Density-matrix bounds for FPB⁻ as the B–P bond stretches, (4e, 5o)

The model geometry is Cs, with these bond lengths in Å: B–P 1.85; P–F 1.70. Angle: F–P–B 103°. From there B–P is set to r = 1.85, 2.2, 2.7, 3.1, 3.7 and 4.6 Å, the pieces moving rigidly. At each point H is the Coulomb Hamiltonian of 4 electrons in the 5 natural orbitals of a ¹A′ CASSCF/cc-pVDZ solution, with 13 inner orbitals (10 a′, 3 a″) kept full. This finite model is defined by its integrals in double precision, and its lower bounds say nothing about the continuum.

Orbitals at 1.85 Å (Cs labels; main atomic weights):
1 (a′): σ(B–P); P 3p 60%, B 2p 23%
2 (a′): on B; B 2s 64%, B 2p 34%
3 (a′): B 2p
4 (a″): π*(B–P); B 2p 69%, P 3p 19%, non-valence 12%
5 (a′): σ*(B–P); P 3p 32%, B 2p 25%, non-valence 21%

E(r) is H's lowest singlet eigenvalue, in millihartree (mEh) from −464.773 hartree. The correlation energy will mean its depth below the restricted Hartree–Fock solution of H that is reached from Φ, the closed-shell determinant of these orbitals with most weight in that state. How do the lower bounds hold up along this path, and do MP2 or coupled cluster fall below them?

Energy bounds are rounded outwards (lower ones down, upper ones up), and MP2, CCSD and CCSD(T) energies towards E. The bounds' gaps, and the percentages that follow, come from the printed numbers, and are rounded up where marked ≤.

⟨H⟩ is linear in the one- and two-electron density matrices (the moments), so its minimum under conditions that every state obeys is a lower bound, here certified in interval arithmetic. The minimizing moments are called the optimum. With annihilators a, occupations n = a†a and their total N, ⟨B†B⟩ ≥ 0 for any linear combination B of monomials aa (D), a†a† (Q) or a†a (G). For aaa (T1) or a†aa (T2), the three-electron terms cancel in ⟨B†B + BB†⟩ ≥ 0. The moments are spin-invariant, and obey the sum rules ⟨X(N − 4)⟩ = ⟨XS_z⟩ = 0 for X = 1 or a†a.

Full CI gives the trial state Ψ (¹A′), which is numerically exact, so the gaps below are the lower bounds' own slack.
r | natural occupations | weight of Φ | correlation energy | E ≤
1.85 Å | 1.98 1.89 0.08 0.03 0.02 | 0.94 | 39.9 | −39.590
2.2 Å | 1.97 1.89 0.07 0.04 0.04 | 0.93 | 47.8 | −18.895
2.7 Å | 1.91 1.86 0.13 0.06 0.05 | 0.89 | 64.9 | 30.064
3.1 Å | 1.90 1.74 0.25 0.06 0.05 | 0.83 | 80.7 | 54.774
3.7 Å | 1.89 1.51 0.49 0.05 0.05 | 0.71 | 107 | 73.170
4.6 Å | 1.89 1.01 0.99 0.05 0.05 | 0.48 | 165 | 78.876

Lower bounds, with each gap as a share of the correlation energy:
r | DQ | DQG | DQG+T1 | DQG+T1+T2
1.85 Å | −58.14 (46%) | −40.446 (2.1%) | −39.854 (0.66%) | −39.592 (≤ 0.0051%)
2.2 Å | −38.57 (41%) | −20.99 (4.4%) | −19.318 (0.88%) | −18.903 (0.017%)
2.7 Å | −11.7 (64%) | 26.45 (5.6%) | 28.852 (1.9%) | 30.053 (0.017%)
3.1 Å | −7.7 (77%) | 50.47 (5.3%) | 52.58 (2.7%) | 54.765 (0.011%)
3.7 Å | −16.6 (84%) | 67.91 (4.9%) | 69.80 (3.1%) | 73.158 (0.011%)
4.6 Å | −12.7 (56%) | 72.55 (3.8%) | 74.89 (2.4%) | 78.872 (0.0024%)
mean seconds | 0.06 | 0.1 | 0.2 | 0.5

Next is the DQG optimum, uncertified. An eigenvalue is the least value of a condition's mean square over B with coefficients of norm 1 (– if above −10⁻⁵).
r | DQG gap | largest difference from Ψ's occupations | T1 eigenvalue | T2 eigenvalue | gap closed by T1
1.85 Å | 0.856 | 0.0029 | −0.0027 | −0.0055 | 69%
2.2 Å | 2.095 | 0.0085 | −0.0051 | −0.0094 | 80%
2.7 Å | 3.614 | 0.023 | −0.011 | −0.016 | 66%
3.1 Å | 4.304 | 0.028 | −0.014 | −0.023 | 49%
3.7 Å | 5.26 | 0.044 | −0.016 | −0.036 | 36%
4.6 Å | 6.326 | 0.031 | −0.012 | −0.035 | 37%

At 1.85 Å, Ψ has the leading weights |22000⟩ 0.939, |20200⟩ 0.037, |20020⟩ 0.016 (digits are occupations of that point's natural orbitals, in order). The DQG optimum violates T2, for example on orbitals 1 [σ(B–P)], 2 [on B] and 5 [σ*(B–P)]. Take B₁ = a†₂↓a₂↑a₁↑ and B₂ = a†₂↓a₅↑a₁↑ (braces are anticommutators).
rounded mean of | Ψ | DQG
{B₁†, B₁} = n₁↑n₂↑(1−n₂↓) + (1−n₁↑)(1−n₂↑)n₂↓ = n₂↓ + n₁↑n₂↑ − n₁↑n₂↓ − n₂↑n₂↓ | 0.0001 | 0.0004
{B₂†, B₂} = n₁↑(1−n₂↓)n₅↑ + (1−n₁↑)n₂↓(1−n₅↑) | 0.0012 | −0.0001
{B₁†, B₂} = [n₁↑(1−n₂↓) − (1−n₁↑)n₂↓]a†₂↑a₅↑ = (n₁↑ − n₂↓)a†₂↑a₅↑ | 0.0000 | 0.0019
The last column's −0.0001 for B₂ is already impossible, and the cross term makes it worse. For B = B₁ − B₂, ⟨B†B + BB†⟩ = 0.0004 − 0.0001 − 2×0.0019 = −0.0035, against 0.0013 in Ψ. Alone, this 2×2 block gives E ≥ −40.344, closing 12% of the gap.

That optimum also violates T1, for example on orbitals 2 [on B], 3 [B 2p] and 4 [π*(B–P)]. Take B₁ = a₄↓a₄↑a₃↑ and B₂ = a₃↑a₂↓a₂↑.
rounded mean of | Ψ | DQG
{B₁†, B₁} = n₃↑n₄↑n₄↓ + (1−n₃↑)(1−n₄↑)(1−n₄↓) = 1 − n₃↑ − n₄↑ − n₄↓ + n₃↑n₄↑ + n₃↑n₄↓ + n₄↑n₄↓ | 0.9457 | 0.9466
{B₂†, B₂} = n₂↑n₂↓n₃↑ + (1−n₂↑)(1−n₂↓)(1−n₃↑) | 0.0170 | 0.0154
{B₁†, B₂} = [n₃↑ + (1−n₃↑)]a†₄↑a†₄↓a₂↓a₂↑ = a†₄↑a†₄↓a₂↓a₂↑ | −0.1226 | −0.1230
In the last column the cross term's size exceeds the Cauchy–Schwarz limit √(0.9466×0.0154) = 0.1207. For B = B₁ + 7B₂, ⟨B†B + BB†⟩ = 0.9466 + 49×0.0154 − 14×0.1230 = −0.0208, against 0.0623 in Ψ. Alone, this 2×2 block gives E ≥ −40.437, closing 1.1% of the gap.

At 4.6 Å, where the DQG gap is largest in mEh, Ψ has the leading weights |22000⟩ 0.477, |20200⟩ 0.467, |02020⟩ 0.014. The DQG optimum violates T2, for example on orbitals 1 [B 2s] and 2, 3 [nonbonding]. Take B₁ = a†₁↓a₃↑a₁↑ and B₂ = a†₁↓a₂↑a₁↑.
rounded mean of | Ψ | DQG
{B₁†, B₁} = n₁↑(1−n₁↓)n₃↑ + (1−n₁↑)n₁↓(1−n₃↑) = n₁↓ − n₁↑n₁↓ + n₁↑n₃↑ − n₁↓n₃↑ | 0.001 | −0.001
{B₂†, B₂} = n₁↑(1−n₁↓)n₂↑ + (1−n₁↑)n₁↓(1−n₂↑) | 0.001 | −0.001
{B₁†, B₂} = [n₁↑(1−n₁↓) − (1−n₁↑)n₁↓]a†₃↑a₂↑ = (n₁↑ − n₁↓)a†₃↑a₂↑ | 0.000 | 0.009
The last column's −0.001 for B₁ is already impossible, and the cross term makes it worse. For B = B₁ − B₂, ⟨B†B + BB†⟩ = −0.001 − 0.001 − 2×0.009 = −0.020, against 0.002 in Ψ. Alone, this 2×2 block gives E ≥ 73.31, closing 12% of the gap.

That optimum also violates T1, for example on orbitals 1 [B 2s], 4 [B 2pπ] and 5 [B 2p]. Take B₁ = a₄↓a₄↑a₁↑ and B₂ = a₅↓a₅↑a₁↑.
rounded mean of | Ψ | DQG
{B₁†, B₁} = n₁↑n₄↑n₄↓ + (1−n₁↑)(1−n₄↑)(1−n₄↓) = 1 − n₁↑ − n₄↑ − n₄↓ + n₁↑n₄↑ + n₁↑n₄↓ + n₄↑n₄↓ | 0.0260 | 0.0312
{B₂†, B₂} = n₁↑n₅↑n₅↓ + (1−n₁↑)(1−n₅↑)(1−n₅↓) | 0.0274 | 0.0296
{B₁†, B₂} = [n₁↑ + (1−n₁↑)]a†₄↑a†₄↓a₅↓a₅↑ = a†₄↑a†₄↓a₅↓a₅↑ | 0.0255 | 0.0342
In the last column the cross term's size exceeds the Cauchy–Schwarz limit √(0.0312×0.0296) = 0.0304. For B = B₁ − B₂, ⟨B†B + BB†⟩ = 0.0312 + 0.0296 − 2×0.0342 = −0.0076, against 0.0024 in Ψ. Alone, this 2×2 block gives E ≥ 72.62, closing 1.1% of the gap.

MP2, CCSD (iterated from the CISD amplitudes) and CCSD(T) are floating-point values for the same H, on the restricted Hartree–Fock solution that Φ relaxes to. A value below a lower bound is marked with the first rung that shows it. Unmarked values lie above E.
r | HOMO–LUMO gap (hartree) | MP2 | CCSD | CCSD(T)
1.85 Å | 0.46 | −20.8 | −39.547 | −39.570
2.2 Å | 0.47 | 3.7 | −18.838 | −18.868
2.7 Å | 0.40 | 61.9 | 30.167 | 30.121
3.1 Å | 0.32 | 95.5 | 54.939 | 54.855
3.7 Å | 0.23 | 127.4 | 73.38 | 73.176
4.6 Å | 0.13 | 151.4 | 78.861 < DQG+T1+T2 | 77.97 < DQG+T1+T2
CCSD is below this H's exact energy at 4.6 Å, by at least 78.872 − 78.861 = 0.011 mEh (0.0067% of the correlation energy). CCSD(T) is below this H's exact energy at 4.6 Å, by at least 78.872 − 77.97 = 0.902 mEh (0.55% of the correlation energy).

One point's lower bound and another's upper bound enclose E(4.6 Å) − E(1.85 Å), which the trial energies put at 118.466.
conditions | at least | at most | width over that
DQG | 72.55 − (−39.590) = 112.14 | 78.876 − (−40.446) = 119.322 | 6.1%
DQG+T1 | 74.89 − (−39.590) = 114.48 | 78.876 − (−39.854) = 118.73 | 3.6%
DQG+T1+T2 | 78.872 − (−39.590) = 118.462 | 78.876 − (−39.592) = 118.468 | 0.0051%
DQ proves that 1.85 Å is the lowest of these points in this orbital space.